Ground state of 22 particles with the Coulomb repulsion 1/r on an oblate spheroid

22 identical classical particles lie on the spheroid ρ² + (z/0.5)² = 1 (ρ is the distance from the z axis). Each of the 231 pairs adds v = 1/r, with r the straight-line distance. Enclose the lowest energy E₀ over all configurations.

Bounds are rounded outwards (lower ones down, upper ones up). Gaps come from the printed bounds.

The tangent in r² at r = 1.45 gives v ≥ 1.0344 − 0.16401r² (rounded outwards). All points lie in a ball of squared radius 1, so Σ_pairs r² ≤ 484, and E₀ ≥ 159.5. A regular 22-gon at ρ = 1 has the distances 0.285, 0.563, 0.831, 1.081, 1.31, 1.511, 1.683, 1.819, 1.919, 1.98, 2. Unrounded, they give v = 3.513, 1.775, 1.204, 0.9248, 0.7635, 0.6616, 0.5944, 0.5497, 0.5211, 0.5051, 0.5000, so E₀ ≤ 247.8.

The best of 600 numerical descents (point group Cs), with its particles grouped by place on the meridian, and with distances and energies from the unrounded positions:
particles | ρ | z | azimuths φ (°) | nearest r | Σv within
4 | 0.54 to 0.57 | 0.41 to 0.42 | 63 158 248 334 | 0.62 to 0.64 | 6.922
13 | 0.998 | −0.04 to 0.04 | 0 28 55 84 111 138 167 194 222 249 277 305 332 | 0.47 to 0.48 | 72.350
5 | 0.61 to 0.63 | −0.4 to −0.39 | 6 77 145 215 291 | 0.57 to 0.61 | 11.063
Pairs between rows add 49.957 (1 with 2), 18.213 (1 with 3), 62.662 (2 with 3). The total, verified and rounded up, gives E₀ ≤ 221.17.

Let K(x, x′) = Σ_m K_m(s, s′) cos m(φ − φ′), s being the place on the meridian. If each K_m is a positive semidefinite form in a few functions of s, then Σ_ij K, with i = j included, is a sum of squares. Subtracting it and sharing the one-body terms among the pairs gives E₀ ≥ 231 min [v − 2K(x, x′) + W(x) + W(x′)] with W = −K(x, x)/21. With functions adapted to the trial configuration above, a semidefinite program picks K at sampled positions, and the minimum is then bounded rigorously on small cells that cover all positions. Its dual, the relaxed optimum, is a pair distribution that no configuration need have. The table gives its (uncertified) particle count and mean z in zones cut midway between the rows above. Gaps are relative to 22a|v′(a)| = 46.0, with a = 0.478 the median nearest distance.
functions for m = 0, 1, … | relaxed optimum | lower bound | gap | seconds
4 2 1 1 1 | 1.91 at 0.47, 18.26 at ≈0, 1.83 at −0.48 | 205.3 | 35% | 3.7
5 3 3 2 1 1 | 2.24 at 0.45, 17.69 at −0.01, 2.07 at −0.45 | 214.17 | 15% | 4.3
8 5 5 4 3 2 1 1 1 | 3.82 at 0.42, 14.23 at ≈0, 3.95 at −0.41 | 219.77 | 3.0% | 4.6
10 8 7 6 6 5 4 3 2 2 1 1 1 | 4.32 at 0.4, 13.36 at ≈0, 4.32 at −0.4 | 220.97 | 0.43% | 11
13 11 10 10 9 8 7 6 5 5 4 3 2 2 1 1 1 | 4.48 at 0.4, 13.04 at ≈0, 4.48 at −0.4 | 221.04 | 0.28% | 20

A harmonic costs nothing on a thin ring where its own sum vanishes. On the trial's largest row, the unrounded angles give Σ_ij cos m(φ − φ′) = 0.0002, 4×10⁻⁵, 0.0005, 0.02, 0.04, 0.0009, 0.001, 0.09, 0.08, 0.004, 0.001, 0.02, 168.08, 0.05 for m = 1 to 14. Of the best kernel's gap of 0.13 (with shares from unrounded values), 46% is the trial's Σ_ij K, led by m = 4 (17%), m = 0 (14%), m = 5 (5%) and m = 8 (4%). Passing from sampled positions to whole cells loses 29%, and the rest is pairs above the minimum.

The number n of particles with |z| < 0.5 cos(5π/16) ≈ 0.278 is 13 in the trial and 13.04 in the best kernel's relaxed optimum. Once n is fixed, pairs with two, one or no particles there can have separate minima. For n = 13 a new kernel gives 78 × 0.95658 + 117 × 0.95693 + 36 × 0.95759 ≥ 221.04. One more kernel is made for n = 0 to 12 together and one for n = 14 to 22 together (58 s in all), and each n takes the best bound from any kernel, the earlier ones included:
n | E, at least
0 to 10 | 221.45
11 | 221.29
12 | 221.13
13 | 221.04
14 | 221.09
15 | 221.16
16 to 22 | 221.23
Bounds above 221.17 rule out all but n = 12 to 15 for a ground state. In all, 221.04 ≤ E₀ ≤ 221.17, a gap of 0.28% against the tangent's 134%.